H₅⁴⁺ as a regular pentagon, lowest π state: a two-sided bound from Temple's inequality, with the next level bounded by Sturmians

An electron moves around these fixed nuclei, with positions (x, y, z) in bohr:
  1: charge 1 at (1.19, 0, 0)
  2: charge 1 at (0.37, 1.13, 0)
  3: charge 1 at (−0.96, 0.7, 0)
  4: charge 1 at (−0.96, −0.7, 0)
  5: charge 1 at (0.37, −1.13, 0)
E is the lowest level that is odd in z. In atomic units, without the constant repulsion between the nuclei, H = −∇²/2 + V, where V is the sum over the nuclei of −(charge)/(distance from the nucleus). The lowest such state is χ = z times a positive function, as it has no nodes beyond those that its symmetry forces. Since ∇²χ = 0, ∇²(χf) = χΔf, where Δf = ∇²f + 2∇χ·∇f/χ.
A variational calculation with many Gaussians gives E ≈ −1.8052 (computed). It guides the search, but the proof does not rely on it. The task is to bound E from both sides, without a basis set. Proved bounds are rounded outwards at each step, and the window comes from the printed bounds.

Let E₁ be the next level among states that are odd in z and even in y, as the lowest one is. On these states (H − E)(H − E₁) ≥ 0, as no level lies between. For a trial state with mean ⟨H⟩ < E₁ and variance σ² = ⟨H²⟩ − ⟨H⟩², that gives
  ⟨H⟩ − σ²/(E₁ − ⟨H⟩) ≤ E ≤ ⟨H⟩ (Temple's inequality).
E₁ may be replaced by a proved lower bound that is still above ⟨H⟩, but not by a variational estimate, which is too high. So first bound E₁ from below.

Let T = (k² − ∇²)/2. By the Birman–Schwinger principle, H has as many levels below −k²/2 as −kT⁻¹V has eigenvalues above k. For one nucleus of charge Z, that operator's eigenvalues are Z/n, and its eigenfunctions are the Sturmians of shell n, which are hydrogen-like orbitals that all have the exponent k. Keep the shells n ≤ N on each nucleus, and raise its other eigenvalues to Z/(N + 1). In the inner product ⟨f|T|g⟩, that gives
  −kT⁻¹V ≤ C + F,
where the number C is the sum of Z/(N + 1) over the nuclei, and F is the sum of Z(1/n − 1/(N + 1)) times the projection on each shell that is kept. F has finite rank, so its eigenvalues are those of a small matrix of the Sturmians' overlaps. These are polynomials times exponentials, such as (1 + kR) exp(−kR) for two 1s Sturmians a distance R apart. If C plus F's second largest eigenvalue on these states is at most k, then E₁ ≥ −k²/2. Here are the smallest such k, rounded up, as shells are added:
  N | size of the matrix | C | k | F's two largest eigenvalues | −k²/2, rounded down
  2 | 3 | 1.667 | 1.84 | 0.371, 0.166 | −1.70
  3 | 11 | 1.250 | 1.62 | 0.760, 0.363 | −1.32
At k = 1.62, the condition was verified in interval arithmetic, which proves E₁ ≥ −1.32.

Terms that are alike share a coefficient, and are written as sums:
  Σ is over all the nuclei
  Σ_K is over the pairs (1, 2), (1, 5), (2, 3), (3, 4) and (4, 5), 1.4 apart
Inside a sum, a is the electron's distance from the first nucleus and b from the second. So |∇a| = 1 and Δa = 4/a, and c = ∇a·∇b is the cosine of the angle between the directions to the two nuclei. Also r² = x² + y² + z².

Now take ψ = χP, with P a combination of Slater-like functions, so that Hψ = χ(VP − ΔP/2). The variance is the mean square of Hψ/ψ − ⟨H⟩, the deviation of the local energy. The tables of regions show where that is large, but do not steer the search. Each round scans a fixed list of functions, with exponents and constants sized from the variational calculation, skipping any that are nearly combinations of those in use. Of the candidates that do not raise ⟨H⟩ too far, it keeps the one that gives the least σ². The others shown are sampled afterwards, favouring a low σ² or ⟨H⟩ but leaving out near-ties with the one kept. These rounds are only computed, and the last state is then treated rigorously.

Using the computed E, draw an exponent at random near 0.9√(−2E), and round it. Start with equal orbitals on all the nuclei, P = Σ(exp(−1.8a)).
Then ⟨H⟩ ≈ −1.71 and σ² ≈ 0.45. Temple's correction is about 0.45/0.39 ≈ 1.2.

Round 1. The variance comes from these regions:
  region | probability | share of σ² | mean deviation there
  within 0.5 of a nucleus | 3% | 59% | 2.7
  in between | 96% | 41% | −0.07
  over 3 from every nucleus | 1% | under 0.5% | −0.19
Some of the candidates have these Laplacians:
  f = exp(−1.8√(2 + r²)), Δf = (3.24r²/(2 + r²) + 1.8r²/((2 + r²)√(2 + r²)) − 9/√(2 + r²)) exp(−1.8√(2 + r²)).
  f = Σ_K(exp(−1.44a − 0.36b) + exp(−0.36a − 1.44b)), Δf = Σ_K((−5.76/a − 1.44/b + 0.1296(17 + 8c)) exp(−1.44a − 0.36b) + (−1.44/a − 5.76/b + 0.1296(17 + 8c)) exp(−0.36a − 1.44b)).
  f = Σ(a exp(−3a)), Δf = Σ((4/a − 18 + 9a) exp(−3a)).
  f = Σ_K(b² exp(−1.8a) + a² exp(−1.8b)), Δf = Σ_K((10 − 7.2b²/a + 3.24b² − 7.2bc) exp(−1.8a) + (10 − 7.2a²/b + 3.24a² − 7.2ac) exp(−1.8b)).
  f = Σ_K(exp(−0.9a − 1.8b) + exp(−1.8a − 0.9b)), Δf = Σ_K((−3.6/a − 7.2/b + 4.05 + 3.24c) exp(−0.9a − 1.8b) + (−7.2/a − 3.6/b + 4.05 + 3.24c) exp(−1.8a − 0.9b)).
With the coefficients that minimize σ² for each of the 38 candidates, the results include:
  function | its coefficient | ⟨H⟩ | σ²
  Σ_K(exp(−1.8b)/(2 + a) + exp(−1.8a)/(2 + b)) | −1.2 | −1.7079 | 0.271
  exp(−1.8√(2 + r²)) | 28 | −1.8032 | 0.0106
  Σ_K(exp(−1.44a − 0.36b) + exp(−0.36a − 1.44b)) | −0.99 | −1.7928 | 0.0403
  Σ(a exp(−3a)) | 1.5 | −1.6876 | 0.385
  Σ_K(b² exp(−1.8a) + a² exp(−1.8b)) | 0.94 | −1.6009 | 0.220
  Σ_K(exp(−0.9a − 1.8b) + exp(−1.8a − 0.9b)) | −0.77 | −1.7187 | 0.290
Keep exp(−1.8√(2 + r²)). Rounded, P = Σ(exp(−1.8a)) + 30 exp(−1.8√(2 + r²)).
Then ⟨H⟩ ≈ −1.803 and σ² ≈ 0.011. Temple's correction is about 0.011/0.48 ≈ 0.023.

Round 2. The variance comes from these regions:
  region | probability | share of σ² | mean deviation there
  within 0.5 of a nucleus | 1% | 19% | 0.14
  in between | 97% | 81% | within ±0.005
  over 3 from every nucleus | 2% | under 0.5% | −0.003
Some of the candidates have these Laplacians:
  f = Σ_K(exp(−0.9a − 0.9b)/(a + b)), Δf = Σ_K((−3.6/(a(a + b)) − 3.6/(b(a + b)) + 1.62(1 + c)/(a + b) − 4/(a(a + b)²) − 4/(b(a + b)²) + 3.6(1 + c)/(a + b)² + 4(1 + c)/(a + b)³) exp(−0.9a − 0.9b)).
  f = Σ_K(exp(−1.5a − 1.5b)), Δf = Σ_K((−6/a − 6/b + 4.5 + 4.5c) exp(−1.5a − 1.5b)).
  f = Σ_K((a + b)² exp(−0.9a − 0.9b)), Δf = Σ_K((8(a + b)/a − 3.6(a + b)²/a + 8(a + b)/b − 3.6(a + b)²/b + 4(1 + c) − 7.2(1 + c)(a + b) + 1.62(1 + c)(a + b)²) exp(−0.9a − 0.9b)).
  f = Σ_K((a² − b²) exp(−3a) + (b² − a²) exp(−3b)), Δf = Σ_K((−24a + 12b²/a + 9a² − 9b² + 12bc) exp(−3a) + (12a²/b − 24b − 9a² + 12ac + 9b²) exp(−3b)).
  f = Σ_K((a − b) exp(−1.8a) + (b − a) exp(−1.8b)), Δf = Σ_K((4/a − 4/b − 10.8 + 7.2b/a + 3.24a − 3.24b + 3.6c) exp(−1.8a) + (−4/a + 4/b − 10.8 + 7.2a/b − 3.24a + 3.24b + 3.6c) exp(−1.8b)).
  f = Σ_K(exp(−0.9a − 0.9b)), Δf = Σ_K((−3.6/a − 3.6/b + 1.62(1 + c)) exp(−0.9a − 0.9b)).
With the coefficients that minimize σ² for each of the 37 candidates, the results include:
  function | its coefficient | ⟨H⟩ | σ²
  Σ_K(exp(−0.9a − 0.9b)/(a + b)) | 0.48 | −1.80274 | 0.0101
  Σ_K(exp(−1.5a − 1.5b)) | 0.50 | −1.80277 | 0.0103
  Σ_K((a + b)² exp(−0.9a − 0.9b)) | 0.016 | −1.80336 | 0.00965
  Σ_K((a² − b²) exp(−3a) + (b² − a²) exp(−3b)) | 0.12 | −1.80469 | 0.00178
  Σ_K((a − b) exp(−1.8a) + (b − a) exp(−1.8b)) | 0.20 | −1.80434 | 0.00166
  Σ_K(exp(−0.9a − 0.9b)) | 81 | −1.80427 | 0.00199
Keep Σ_K((a − b) exp(−1.8a) + (b − a) exp(−1.8b)). Rounded, P = Σ(exp(−1.8a)) + 9.6 exp(−1.8√(2 + r²)) + 0.2 Σ_K((a − b) exp(−1.8a) + (b − a) exp(−1.8b)).
Then ⟨H⟩ ≈ −1.8043 and σ² ≈ 0.0017. Temple's correction is about 0.0017/0.48 ≈ 0.0035.

Round 3. The variance comes from these regions:
  region | probability | share of σ² | mean deviation there
  within 0.5 of a nucleus | 1% | 5% | 0.06
  in between | 97% | 94% | within ±0.0005
  over 3 from every nucleus | 2% | 1% | −0.022
Some of the candidates have these Laplacians:
  f = Σ(a² exp(−1.8a)), Δf = Σ((10 − 14.4a + 3.24a²) exp(−1.8a)).
  f = exp(−1.8√(10 + r²)), Δf = (3.24r²/(10 + r²) + 1.8r²/((10 + r²)√(10 + r²)) − 9/√(10 + r²)) exp(−1.8√(10 + r²)).
  f = exp(−3√(2 + r²)), Δf = (9r²/(2 + r²) + 3r²/((2 + r²)√(2 + r²)) − 15/√(2 + r²)) exp(−3√(2 + r²)).
  f = Σ_K(ab exp(−3a − 3b)), Δf = Σ_K((4a/b + 4b/a − 6a(3 + c) − 6b(3 + c) + 2c + 18ab(1 + c)) exp(−3a − 3b)).
With the coefficients that minimize σ² for each of the 34 candidates, the results include:
  function | its coefficient | ⟨H⟩ | σ²
  Σ(a² exp(−1.8a)) | 0.027 | −1.80488 | 8.32×10⁻⁴
  exp(−1.8√(10 + r²)) | 19 | −1.80501 | 5.53×10⁻⁴
  exp(−3√(2 + r²)) | −9.7 | −1.80509 | 3.94×10⁻⁴
  Σ_K(ab exp(−3a − 3b)) | −3.9 | −1.80461 | 0.00112
Keep exp(−3√(2 + r²)). Rounded, P = Σ(exp(−1.8a)) + 11 exp(−1.8√(2 + r²)) + 0.2 Σ_K((a − b) exp(−1.8a) + (b − a) exp(−1.8b)) − 10 exp(−3√(2 + r²)).
Then ⟨H⟩ ≈ −1.80509 and σ² ≈ 4.0×10⁻⁴. Temple's correction is about 4.0×10⁻⁴/0.49 ≈ 8.2×10⁻⁴.
One more round finds a smaller σ², but it is below the search's preset floor on σ², so that state is not kept, and the search stops.

For the last state kept, integration with interval arithmetic on boxes, with separate bounds at the nuclei and far away, gives −1.805156 ≤ ⟨H⟩ ≤ −1.805017 and σ² ≤ 4.00×10⁻⁴. Temple's correction is at most 4.00×10⁻⁴/0.485 ≤ 8.25×10⁻⁴, which proves −1.805981 ≤ E ≤ −1.805017, a window of 9.6×10⁻⁴.